Building a superpotential for the Debye-screened Cornell potential for charmonium, one function at a time

In the continuum in three dimensions, H = −0.625∇² + V(r), in GeV and GeV⁻¹, for two quarks of mass 1.6, with V(r) = −0.5e^(−0.2r)/r + (1 − e^(−0.2r)). Bound the lowest level E with ℓ = 0 and with ℓ = 1 by factorizing H. Errors are relative to the binding energy below V(∞) = 1.

Bounds are rounded outwards (lower ones down, upper ones up). Errors come from the printed numbers, unless stated otherwise.

For ℓ = 0 and any φ(r), let A = d/dr − 1/r + φ. On reduced radial functions H = 0.625A†A + L, where L = V + 0.625(φ′ + 2φ/r − φ²), so E ≥ inf L (Barta), as A†A ≥ 0. If the solution of Au = 0 has a finite norm and energy, it gives the upper bound ⟨L⟩. Maximizing inf L is a convex problem. Of 27 candidate terms, each step adds the one that does best and can be rounded and proved in interval arithmetic, with near ties going to the shorter formula. A few of the others, picked by rank, are compared with it, using unrounded and uncertified optima. The tables give each step's bounds, L at a few radii, and the time to round and prove the lower bound. Errors are measured from the middle of the node count's interval.

1. Alone, a constant leaves an error of 12%. Using 1/(5 + r) instead would make it 1.9 times as large, and using e^(−0.2r) instead would make it 2.1 times as large. With φ = 0.7, L = 0.875/r + 0.69375 − 0.5e^(−0.2r)/r − e^(−0.2r) ≥ 0.287, tightest at r ≈ 1.7. Here u = r exp(−0.7r).
2. Adding r/(25 + r²) removes 92% of the error. That gain would be 94% as large with r e^(−0.04r²), 90% with r/√(25 + r²) and under 1% with 1/r. With φ = 0.42 + 3.65r/(25 + r²), L = 0.525/r + 0.88975 − 0.5e^(−0.2r)/r − e^(−0.2r) + 6.84375/(25 + r²) − 1.91625r/(25 + r²) − 12.8890625r²/(25 + r²)² ≥ 0.355, tightest at r ≈ 0.70 and 2.6. Here u = r (25 + r²)^(−1.825) exp(−0.42r).
3. Adding 1/(5 + r) removes 66% of the error. That gain would be 94% as large with r e^(−0.04r²), 20% with r e^(−2r) and under 1% with 1/r. With φ = 1.01 + 1.38r/(25 + r²) − 3.014/(5 + r), L = 1.2625/r + 0.3624375 − 0.5e^(−0.2r)/r − e^(−0.2r) − 3.7675/(r(5 + r)) + 3.805175/(5 + r) + 2.5875/(25 + r²) − 1.74225r/(25 + r²) − 3.7938725/(5 + r)² + 5.19915r/((5 + r)(25 + r²)) − 2.91525r²/(25 + r²)² ≥ 0.3587, tightest at r ≈ 0.71 and 2.5.
4. Adding r e^(−0.04r²) removes 57% of the error. That gain would be 30% as large with e^(−0.2r). With φ = 1.01 + 2.42r/(25 + r²) − 3.01/(5 + r) − 0.0413r e^(−0.04r²), φ′ = −2.42(5 + r)(r − 5)/(25 + r²)² + 3.01/(5 + r)² + 0.001652(2r² − 25)e^(−0.04r²) and L ≥ 0.35981, tightest at r ≈ 0.80 and 2.5.
5. Adding r e^(−r²) removes 42% of the error. That gain would be 85% as large with r/(1 + r²). With φ = 1.01 + 2.42r/(25 + r²) − 3.04/(5 + r) − 0.03894r e^(−0.04r²) + 0.005r e^(−r²), φ′ = −2.42(5 + r)(r − 5)/(25 + r²)² + 3.04/(5 + r)² + 0.0015576(2r² − 25)e^(−0.04r²) + 0.005(1 − 2r²)e^(−r²) and L ≥ 0.36016, tightest at r ≈ 0.91 and 3.0.

A validated node count gives 0.360637372 < E < 0.360637373.
step | lower | error | upper | error | L(0.3) | L(1) | L(1.9) | L(3.2) | L(6) | time
1 | 0.287 | 12% | 0.3684 | 1.2% | 1.099 | 0.341 | 0.290 | 0.358 | 0.513 | 5 ms
2 | 0.355 | 0.88% | 0.36113 | 0.077% | 0.3764 | 0.3571 | 0.3573 | 0.3580 | 0.4500 | 20 ms
3 | 0.3587 | 0.30% | 0.360685 | 0.0074% | 0.3664 | 0.3593 | 0.3594 | 0.3601 | 0.3934 | 40 ms
4 | 0.35981 | 0.13% | 0.3606387 | 0.00021% | 0.36954 | 0.35999 | 0.36016 | 0.36056 | 0.36300 | 80 ms
5 | 0.36016 | 0.075% | 0.36063755 | 0.000028% | 0.36112 | 0.36018 | 0.36097 | 0.36023 | 0.36191 | 0.1 s

Refitting without one term multiplies the final unrounded error by 4.1 (a constant), 5.8 (r/(25 + r²)), 2.9 (1/(5 + r)), 2.8 (r e^(−0.04r²)) and 1.7 (r e^(−r²)). At step 2 the dual optimum (uncertified), the lowest-energy distribution that these terms can't rule out, puts probabilities 0.28 and 0.72 at r ≈ 0.736 and 2.54. Its ⟨r⟩ ≈ 2.03 and ⟨V⟩ ≈ 0.0756 compare with the true 2.09 and 0.0743.

For ℓ = 1, L = V + 0.625(φ′ + 4φ/r − φ²).

1. Alone, a constant leaves an error of 13%. Using 1/(10 + r) instead would make it 1.7 times as large, and using e^(−0.1r) instead would make it 1.9 times as large. With φ = 0.6, L = 1.5/r + 0.775 − 0.5e^(−0.2r)/r − e^(−0.2r) ≥ 0.634, tightest at r ≈ 3.2. Here u = r² exp(−0.6r).
2. Adding r e^(−0.1r) removes 96% of the error. That gain would be 95% as large with r/(100 + r²). With φ = 0.26 + 0.1359r e^(−0.1r), L = 0.65/r + 0.95775 + 0.4246875e^(−0.1r) − 0.05266125r e^(−0.1r) − 0.5e^(−0.2r)/r − e^(−0.2r) − 0.01154300625r²e^(−0.2r) ≥ 0.6742, tightest at r ≈ 2.5 and 6.2. Here u = r² exp(−0.26r + 13.59e^(−0.1r) + 1.359r e^(−0.1r)).
3. Adding r/√(4 + r²) removes 78% of the error. That gain would be 92% as large with 1/(2 + r). With φ = 0.21 + 0.126r e^(−0.1r) + 0.08262r/√(4 + r²), φ′ = 0.0126(10 − r)e^(−0.1r) + 0.33048/(4 + r²)^(3/2) and L ≥ 0.67537, tightest at r ≈ 2.1 and 5.0.

A validated node count gives 0.67569645 < E < 0.67569646.
step | lower | error | upper | error | L(1) | L(2.4) | L(3.8) | L(5.5) | L(9) | time
1 | 0.634 | 13% | 0.6814 | 1.8% | 1.047 | 0.652 | 0.641 | 0.685 | 0.767 | 5 ms
2 | 0.6742 | 0.46% | 0.675714 | 0.0054% | 0.7068 | 0.6744 | 0.6752 | 0.6745 | 0.6809 | 20 ms
3 | 0.67537 | 0.10% | 0.6757050 | 0.0026% | 0.67547 | 0.67539 | 0.67549 | 0.67545 | 0.68463 | 50 ms

At step 3 the dual optimum (uncertified), the lowest-energy distribution that these terms can't rule out, puts probabilities 0.027, 0.329 and 0.644 at r ≈ 1.14, 2.30 and 4.83. Its ⟨r⟩ ≈ 3.90 and ⟨V⟩ ≈ 0.446 compare with the true 3.94 and 0.445.

These factorizations alone put the excitation energy between 0.31473 and 0.31555.